C–H stretches of acetyl isocyanate with 2 quanta

In acetyl isocyanate (SMILES CC(=O)N=C=O), with the dihedral O–C–N–C near 0°, take 3 C–H bonds that share their C atom, and no other motion. With Δrᵢ a bond's extension and Morse parameters a = (1.91, 1.92, 1.92) Å⁻¹, let xᵢ = aᵢΔrᵢ ∈ ℝ, pᵢ = −i∂/∂xᵢ and yᵢ = 1 − exp(−xᵢ). Masses, angles and B3LYP/def2-SVP force constants, rounded, give in cm⁻¹

H = 66.1p₁² + 66.8(p₂² + p₃²) − 3.57(p₁p₂ + p₁p₃) − 3.01p₂p₃ + 37900y₁² + 36200(y₂² + y₃²) + 120(y₁y₂ + y₁y₃) + 310y₂y₃.

With eigenvalues E₀ ≤ E₁ ≤ … counted by multiplicity, enclose the cluster E₄ to E₉, in which the bonds share 2 quanta. All claims are about this model, not about experiment.

Bounds, including derived ones and the highest Ritz value, are rounded outwards (lower ones down, upper ones up), and the fraction paid for each cross term is rounded up. Percentages come from the printed numbers.

Uncoupled, the Morse levels are 3165.558(v + ½) − 66.1(v + ½)² for bond 1 and 3110.087(v + ½) − 66.8(v + ½)² for bonds 2, 3. In products of those states the cluster's diagonal energies are 10578.1 for |200⟩; 10653.9 for |110⟩, |101⟩; 10463.4 for |020⟩, |002⟩; 10597.5 for |011⟩. Moving one quantum gives elements such as ⟨200|H|110⟩ = −50.7, ⟨110|H|101⟩ = −26.5, ⟨110|H|011⟩ = −37.1 and ⟨020|H|011⟩ = −36.3; for harmonic bonds 1 and 2 with a single quantum it would be −1.785·23.61 + 60/23.61 = −39.6, where 23.61 is the geometric mean of √(37900/66.1) and √(36200/66.8). The eigenvalues of this block are the usual local-mode estimate, and are not bounds.

To count levels, pay for each cross term out of its two squares (2|ab| ≤ a² + b²). That leaves (0.946, 0.95, 0.95) of the pᵢ² terms and (0.996, 0.993, 0.993) of the yᵢ² terms, so H is at least a sum of Morse oscillators with levels 3072.738(v + ½) − 62.5306(v + ½)² for bond 1 and 3020.709(v + ½) − 63.46(v + ½)² for bonds 2, 3. It gives E₄ ≥ 10170.3, which is 246 too low. But it has just 10 states with at most 2 quanta, and the lowest of the others, |003⟩, proves E₁₀ ≥ 12810.3.

That is 2111 above the highest Ritz value in those 10 products, 10699.48, so Temple's inequality, with that Ritz vector's variance, gives E₉ ≥ 10694.60. For the other levels it would divide by spacings inside the cluster. Lehmann's method needs only the outer gap: if (H − λ)(H − 12810.3) is negative on a j-dimensional space, then E_(10−j) > λ. The table gives the distance between Lehmann's and Ritz's bounds before rounding, for three levels and for the widest in the cluster, which is also given relative to the cluster's spread of 281.

quanta in the basis | functions | E₀ | E₄ | E₉ | widest | widest/spread | time
≤ 2 | 10 | 0.058 | 7.7 | 4.8 | 7.7 | 2.7% | 50 ms
≤ 4 | 35 | 0.00047 | 1.1 | 0.51 | 1.1 | 0.39% | 60 ms
≤ 6 | 84 | 7.9×10⁻⁶ | 0.012 | 0.0085 | 0.012 | 0.0043% | 100 ms
≤ 8 | 165 | 4.5×10⁻⁷ | 0.00033 | 0.00023 | 0.00033 | 0.00012% | 400 ms

The best enclosures are 4642.28980 ≤ E₀ ≤ 4642.28981 and the following. The last column is the Ritz state's weight on products with all quanta in one bond, uncertified.

level | enclosure | block's eigenvalue | which is | weight
E₄ | [10416.6148, 10416.6152] | 10419.54 | too high | 0.75
E₅ | [10450.9672, 10450.9677] | 10453.20 | too high | 0.95
E₆ | [10535.0254, 10535.0258] | 10537.56 | too high | 0.78
E₇ | [10607.1171, 10607.1174] | 10608.82 | too high | 0.24
E₈ | [10690.0728, 10690.0731] | 10691.70 | too high | 0.05
E₉ | [10697.7001, 10697.7004] | 10699.28 | too high | 0.23

The same calculation encloses the lower clusters. The lowest 3 levels of a cluster span [134.81, 134.82] with 1 quantum and [118.41, 118.42] with 2. So for these C–H bonds the span provably shrinks from 1 to 2 quanta.

Gaps and ratios use the printed bounds unless stated. Intermediate decimals and uncertified values are each rounded from full precision.